Ising model on the breathing kagome lattice, with J₁, J₂, J₃, J₄, J₅ and J₆

The infinite breathing kagome lattice has sites (0,0), (2,0), (0,2), repeated with periods (5,0) and (0,5), with metric R² = x² + xy + y². Each site has a spin σ = ±1, and H = Σ J σᵢσⱼ, counting each pair once, with couplings labelled by symmetry class.

class | R² | example | pairs per site
1 | 4 | (0,0) to (2,0) | 1
2 | 9 | (−3,0) to (0,0) | 1
3 | 19 | (−3,0) to (0,2) | 2
4 | 25 | (0,0) to (5,0) | 2
5 | 39 | (0,0) to (5,2) | 2
6 | 49 | (0,−3) to (5,0) | 2

Bound the ground-state energy per site, E₀, for (J₁, J₂, J₃, J₄, J₅, J₆) = (−10, 2, 2, 3, 1, −1), (3, 2, 1, 1, −1, 1), (5, 4, 1, 2, 1, −1), (4, −3, −1, 1, 3, −2) and (5, −1, −1, 1, −1, −1).

With spatial averages C = ⟨σᵢσⱼ⟩, the energy per site is E = J₁C₁ + J₂C₂ + 2J₃C₃ + 2J₄C₄ + 2J₅C₅ + 2J₆C₆. An inequality that holds in every state of a small cluster can be averaged over all the cluster's symmetry images. That makes it a linear constraint on these moments in any configuration, periodic or not. Below, a, b, c, … are the values on a cluster's sites, in order, and brackets give the classes of their pairs. Each step adds a constraint that the last optimum violates, and minimizes E again. The steps were picked from a wider search, with the final certificate known.

For (−10, 2, 2, 3, 1, −1), E = −10C₁ + 2C₂ + 4C₃ + 6C₄ + 2C₅ − 2C₆. Term by term, E ≥ −26 at the moments (C₁, C₂, C₃, C₄, C₅, C₆) = (1, −1, −1, −1, −1, 1).
On the triangle a (0,−3), b (−5,0), c (0,2) [ab in class 3; ac in 4; bc in 5], ⟨(a+b+c)²⟩ = 3 + 2C₃ + 2C₄ + 2C₅ ≥ 1, as the sum is odd, so L₁ = 1 + C₃ + C₄ + C₅ ≥ 0. It was −2 at the last optimum; now linear programming gives E ≥ −22 at (1, −1, −1, −1, 1, 1).
On the triangle a (−5,0), b (0,0), c (0,2) [bc in 1; ab in 4; ac in 5], (a+b−c)² ≥ 1 gives L₂ = 1 − C₁ + C₄ − C₅ ≥ 0. It was −2; now E ≥ −18 at (1, −1, −1, 0, 0, 1).
On (−3,0), (2,0), (0,5) [bc in 3; ab in 4; ac in 6], (b+c−a)² ≥ 1 gives L₃ = 1 + C₃ − C₄ − C₆ ≥ 0. It was −1, but (1, −1, −1/3, −1/3, −1/3, 1) still reaches −18.
On (−3,0), (0,0), (0,2) [bc in 1; ab in 2; ac in 3], (a+b−c)² ≥ 1 gives L₄ = 1 − C₁ + C₂ − C₃ ≥ 0. It was −2/3; now E ≥ −50/3 at (1, −1/3, −1/3, −1/3, −1/3, 1).
The certificate is E + 50/3 = (14/3)L₁ + (8/3)L₂ + (4/3)L₃ + 2L₄ + (16/3)(1 − C₁) + (2/3)(1 − C₆), in which no term is negative. From above, a search of periodic cells suggests σ = −1 only where x − y ≡ 0, 2, 13 mod 15 (9-site cell). Per cell 0 of 9, 6 of 9, 12 of 18, 12 of 18, 12 of 18 and 0 of 18 pairs are antiparallel, which matches the optimum, so E₀ = −50/3.
Relative to the ordering energy (a uniformly random configuration’s energy minus this one’s), 50/3, the gap went 56%, 32%, 8.0%, 8.0%, 0, and dropping one constraint reopens it to 56% (L₁), 32% (L₂), 8.0% (L₃) or 8.0% (L₄). For general couplings the multipliers are (J₂ + 2J₃ + 2J₄ + 2J₅)/3 on L₁, (J₂ + 2J₃ + 2J₄ − 4J₅)/3 on L₂, (2J₂ + 4J₃ − 2J₄ − 2J₅)/3 on L₃, J₂ on L₄, (4J₅ − 3J₁ − 4J₂ − 2J₃ − 2J₄)/3 on (1 − C₁) and (2J₄ + 2J₅ − 2J₂ − 4J₃ − 6J₆)/3 on (1 − C₆). Varying J₅ alone, the proof holds for 0 ≤ J₅ ≤ 3.

For (3, 2, 1, 1, −1, 1), E = 3C₁ + 2C₂ + 2C₃ + 2C₄ − 2C₅ + 2C₆. With L₁ to L₄, E ≥ −13 at (−1, −1, −1, −1, 1, −1).
On the sites of L₃, (a+b+c)² ≥ 1 gives L₅ = 1 + C₃ + C₄ + C₆ ≥ 0. It was −2; now E ≥ −9 at (−1, −1, −1, −1, 1, 1).
On (0,0), (5,2), (2,5) [bc in 2; ab, ac in 5], (b+c−a)² ≥ 1 gives L₆ = 1 + C₂ − 2C₅ ≥ 0. It was −2; now E ≥ −7 at (−1, −1, −1, 0, 0, 0).
On (0,0), (2,0), (0,2) [all pairs in class 1], (a+b+c)² ≥ 1 gives L₇ = 1 + 3C₁ ≥ 0. It was −2; now E ≥ −5 at (−1/3, −1, −1, 0, 0, 0).
On (0,0), (5,0), (0,2) [ac in 1; bc in 3; ab in 4], (a+b+c)² ≥ 1 gives L₈ = 1 + C₁ + C₃ + C₄ ≥ 0. It was −1/3, but (−1/3, −1, −1, 1/3, 0, −1/3) still reaches −5.
On (5,0), (0,2), (2,5) [all pairs in class 3], (a+b+c)² ≥ 1 gives L₉ = 1 + 3C₃ ≥ 0. It was −2, but (−1/3, −1, −1/3, −1/3, 0, −1/3) still reaches −5.
On (0,−3), (0,0), (5,0) [ab in 2; bc in 4; ac in 6], (a+b+c)² ≥ 1 gives L₁₀ = 1 + C₂ + C₄ + C₆ ≥ 0. It was −2/3; now E ≥ −13/3 at (−1/3, −1/3, −1/3, −1/3, 1/3, −1/3).
On a (5,−3), b (−3,0), c (0,0), d (2,0), e (0,5) [cd in 1; ad, bc in 2; ac, de in 3; bd, ce in 4; ab, ae, be in 6], ⟨(a+b+c+d+e)²⟩ = 5 + 2C₁ + 4C₂ + 4C₃ + 4C₄ + 6C₆ ≥ 1, so L₁₁ = 2 + C₁ + 2C₂ + 2C₃ + 2C₄ + 3C₆ ≥ 0. It was −4/3; now E ≥ −11/3 at (−1/3, 1/3, −1/3, −1/3, 2/3, −1/3).
The certificate is E + 11/3 = (1/2)L₅ + L₆ + (2/3)L₇ + (1/2)L₈ + (1/2)L₁₁. Take σ = −1 only at (5,−5), (7,−5), (0,−3), (−3,0), (0,0), (7,0), (12,0), (15,0), (−5,2), (0,2), (5,2), (2,5), (5,5), (7,5), (−5,7), (0,10), (0,12), (0,15), with periods (10,10), (−10,20) (36-site cell). Per cell 24 of 36, 12 of 36, 48 of 72, 48 of 72, 12 of 72 and 48 of 72 pairs are antiparallel, which matches the optimum, so E₀ = −11/3.
Relative to the ordering energy, 11/3, the gap went 255%, 145%, 91%, 36%, 36%, 36%, 18%, 0, and dropping one constraint reopens it to 6.1% (L₅), 42% (L₆), 36% (L₇), 6.1% (L₈) or 18% (L₁₁). The simpler choice of σ = −1 only where x − y ≡ 0 mod 3 (9-site cell) has moments (−1/3, 1, −1/3, −1/3, 1, −1/3), so the certificate's nonzero term is L₁₁ = 4/3, and it lies (1/2)·(4/3) = 2/3 above the lower bound.

For (5, 4, 1, 2, 1, −1), E = 5C₁ + 4C₂ + 2C₃ + 4C₄ + 2C₅ − 2C₆. With L₁ to L₁₁, E ≥ −35/3 at (−1/3, −1, 1/3, −1, −1/3, 1).
On the sites of L₂, (a+b+c)² ≥ 1 gives L₁₂ = 1 + C₁ + C₄ + C₅ ≥ 0. It was −2/3; now E ≥ −31/3 at (−1/3, −1, −1/3, −1/3, −1/3, 1).
On (0,−3), (−3,0), (0,0) [all pairs in class 2], (a+b+c)² ≥ 1 gives L₁₃ = 1 + 3C₂ ≥ 0. It was −2; now E ≥ −23/3 at (−1/3, −1/3, −1/3, −1/3, −1/3, 1).
On (2,0), (0,2), (5,5) [ab in 1; ac, bc in 6], (a+b−c)² ≥ 1 gives L₁₄ = 1 + C₁ − 2C₆ ≥ 0. It was −4/3; now E ≥ −19/3 at (−1/3, −1/3, −1/3, −1/3, −1/3, 1/3).
On a (0,−3), b (−3,0), c (0,0), d (2,0), e (0,2) [cd, ce, de in 1; ab, ac, bc in 2; ad, be in 3; ae, bd in 4], ⟨(a+b+c+d+e)²⟩ = 5 + 6C₁ + 6C₂ + 4C₃ + 4C₄ ≥ 1, so L₁₅ = 2 + 3C₁ + 3C₂ + 2C₃ + 2C₄ ≥ 0. It was −4/3; now E ≥ −83/15 at (1/5, −1/3, 1/5, −1, −1/5, 3/5).
On a (−3,0), b (0,0), c (2,0), d (−5,2), e (0,5) [ad, bc in 1; ab in 2; bd, ce in 3; ac, be in 4; cd in 5; ae, de in 6], ⟨(a−b+c+d−e)²⟩ = 5 − 2C₂ − 4C₃ + 4C₄ + 2C₅ − 4C₆ ≥ 1, so L₁₆ = 2 − C₂ − 2C₃ + 2C₄ + C₅ − 2C₆ ≥ 0. It was −22/15; now E ≥ −69/13 at (−1/39, −1/3, −1/39, −17/39, −7/13, 19/39).
On (2,−5), (−5,0), (0,2) [all pairs in class 5], (a+b+c)² ≥ 1 gives L₁₇ = 1 + 3C₅ ≥ 0. It was −8/13; now E ≥ −5 at (−1/3, −1/3, 1/3, −1/3, −1/3, 1/3).
The certificate is E + 5 = (1/2)L₁₄ + (3/2)L₁₅ + (1/2)L₁₆ + (1/2)L₁₇. Take σ = −1 only where x − y ≡ 0, 2, 7, 8, 13, 15 mod 20 (12-site cell). Per cell 8 of 12, 8 of 12, 8 of 24, 16 of 24, 16 of 24 and 8 of 24 pairs are antiparallel, which matches the optimum, so E₀ = −5.
Relative to the ordering energy, 5, the gap went 133%, 107%, 53%, 27%, 11%, 6.2%, 0, and dropping one constraint reopens it to 13% (L₁₄), 27% (L₁₅), 11% (L₁₆) or 6.2% (L₁₇). For general couplings the multipliers are (J₁ − 2J₃ − J₄ + J₆)/3 on L₇, (J₂ − 2J₃ − J₄)/3 on L₁₃, (J₃ − J₄ − 2J₆)/2 on L₁₄, (J₃ + J₄)/2 on L₁₅, (J₄ − J₃)/2 on L₁₆ and (J₃ − J₄ + 4J₅)/6 on L₁₇. Varying J₄ alone, the proof holds for 1 ≤ J₄ ≤ 2.

For (4, −3, −1, 1, 3, −2), E = 4C₁ − 3C₂ − 2C₃ + 2C₄ + 6C₅ − 4C₆. With L₁ to L₁₇, E ≥ −23/3 at (−1/3, 1, 1, 1, −1/3, 1/3).
On the sites of L₄, (b+c−a)² ≥ 1 gives L₁₈ = 1 + C₁ − C₂ − C₃ ≥ 0. It was −4/3, but (−1/3, 1, −1/3, −1/3, −1/3, 1/3) still reaches −23/3.
On the sites of L₁₀, (b+c−a)² ≥ 1 gives L₁₉ = 1 − C₂ + C₄ − C₆ ≥ 0. It was −2/3; now E ≥ −61/9 at (−1/3, 5/9, 1/9, −1/9, −1/3, 1/3).
On a (5,−3), b (0,0), c (2,0), d (5,0), e (5,2), f (0,5), g (2,5) [bc, de, fg in 1; ac, ad, cd, eg in 2; ab, ce, cf, dg, ef in 3; ae, bd, bf in 4; cg, df in a further class 4′, with R² = 25; be, bg in 5; af, ag in 6], ⟨(b+c+f+g−a−d−e)²⟩ = 7 + 6C₁ − 4C₂ − 6C₃ + 2C₄ − 4C₆ ≥ 1, so L₂₀ = 3 + 3C₁ − 2C₂ − 3C₃ + C₄ − 2C₆ ≥ 0. It was −2/9; now E ≥ −20/3 at (−1/3, 2/3, 0, 0, −1/3, 1/3).
The certificate is E + 20/3 = (5/12)L₇ + (3/4)L₁₄ + 2L₁₇ + (1/2)L₁₈ + (3/2)L₁₉ + (1/2)L₂₀. Take σ = −1 only where 3x − y ≡ 0, 1, 5, 8, 11, 13, 16, 20, 23, 25, 28, 36 mod 40 (24-site cell). Per cell 16 of 24, 4 of 24, 24 of 48, 24 of 48, 32 of 48 and 16 of 48 pairs are antiparallel, which matches the optimum, so E₀ = −20/3.
Relative to the ordering energy, 20/3, the gap went 15%, 15%, 1.7%, 0, and dropping one constraint reopens it to 3.6% (L₇), 8.3% (L₁₄), 56% (L₁₇), 1.7% (L₁₈), 15% (L₁₉) or 1.7% (L₂₀). As C₃ = (1/4)L₇ + (1/4)L₁₄ + (1/2)L₁₈ + (1/2)L₁₉ − (1/2)L₂₀, any configuration within ε of E₀ has −ε ≤ C₃ ≤ ε.

For (5, −1, −1, 1, −1, −1), E = 5C₁ − C₂ − 2C₃ + 2C₄ − 2C₅ − 2C₆. With L₁ to L₂₀, E ≥ −172/33 at (−1/3, 1/33, 3/11, −9/11, 17/33, 5/33).
On the sites of L₁, (a−b+c)² ≥ 1 gives L₂₁ = 1 − C₃ + C₄ − C₅ ≥ 0. It was −20/33; now E ≥ −24/5 at (−1/3, 7/15, 1/15, −1/5, 11/15, 1/3).
On (0,0), (2,0), (5,2) [ab in 1; bc in 3; ac in 5], (a+b−c)² ≥ 1 gives L₂₂ = 1 + C₁ − C₃ − C₅ ≥ 0. It was −2/15; now E ≥ −14/3 at (−1/3, 1/3, 1/9, −1/3, 5/9, 1/3).
On a (5,−3), b (0,0), c (2,0), d (5,2), e (0,5) [bc in 1; ac in 2; ab, cd, ce, de in 3; ad, be in 4; bd in 5; ae in 6], ⟨(b+c+e−a−d)²⟩ = 5 + 2C₁ − 2C₂ − 4C₃ + 4C₄ − 2C₅ − 2C₆ ≥ 1, so L₂₃ = 2 + C₁ − C₂ − 2C₃ + 2C₄ − C₅ − C₆ ≥ 0. It was −4/9; now E ≥ −40/9 at (−1/3, 5/9, −1/9, −1/9, 7/9, 1/3).
On the sites of L₁₆, ⟨(b+c+e−a−d)²⟩ = 5 + 4C₁ − 2C₂ − 2C₅ − 4C₆ ≥ 1, so L₂₄ = 2 + 2C₁ − C₂ − C₅ − 2C₆ ≥ 0. It was −2/3; now E ≥ −38/9 at (−1/3, 1/9, 1/9, −2/9, 5/9, 1/3).
On a (5,−3), b (0,0), c (2,0), d (5,0), e (7,0), f (0,2), g (5,2), k (−3,5), l (0,5), m (2,5), o (5,5), p (0,7), add these lines, whose means follow the arrows:
  bc + bf + cf + de + dg + eg + lm + lp + mp → 9C₁
  −(cd + fl + gm) → −3C₂
  −(cg + cl + df + dm + fm + gl) → −6C₃
  af + ag + ck + do + km + lo → 6C₄
  −(bg + bm + cp + dp + ef + el) → −6C₅
  −(al + am + co + dk + fo + gk) → −6C₆
Over 2¹² states the least sum is −10, so L₂₅ = 10 + 9C₁ − 3C₂ − 6C₃ + 6C₄ − 6C₅ − 6C₆ ≥ 0. It was −2/3; now E ≥ −4 at (−1/3, 1, −1/3, −1/3, 1, −1/3).
The certificate is E + 4 = (2/3)L₇ + (1/3)L₂₅. Take σ = −1 only where 2x + y ≡ 0, 7, 9 mod 10 (6-site cell). Per cell 4 of 6, 4 of 6, 4 of 12, 8 of 12, 4 of 12 and 4 of 12 pairs are antiparallel, and the moments are (−1/3, −1/3, 1/3, −1/3, 1/3, 1/3), so E₀ = −4.
Relative to the ordering energy, 4, the gap went 30%, 20%, 17%, 11%, 5.6%, 0, and dropping one constraint reopens it to 22% (L₇) or 5.6% (L₂₅). The simpler choice of σ = +1 everywhere has moments (1, 1, 1, 1, 1, 1), so the certificate's nonzero terms are L₇ = 4 and L₂₅ = 4, and it lies (2/3)·4 + (1/3)·4 = 4 above the lower bound.

The searches whose results were kept took 0.3 s, with candidate clusters and inequalities already listed.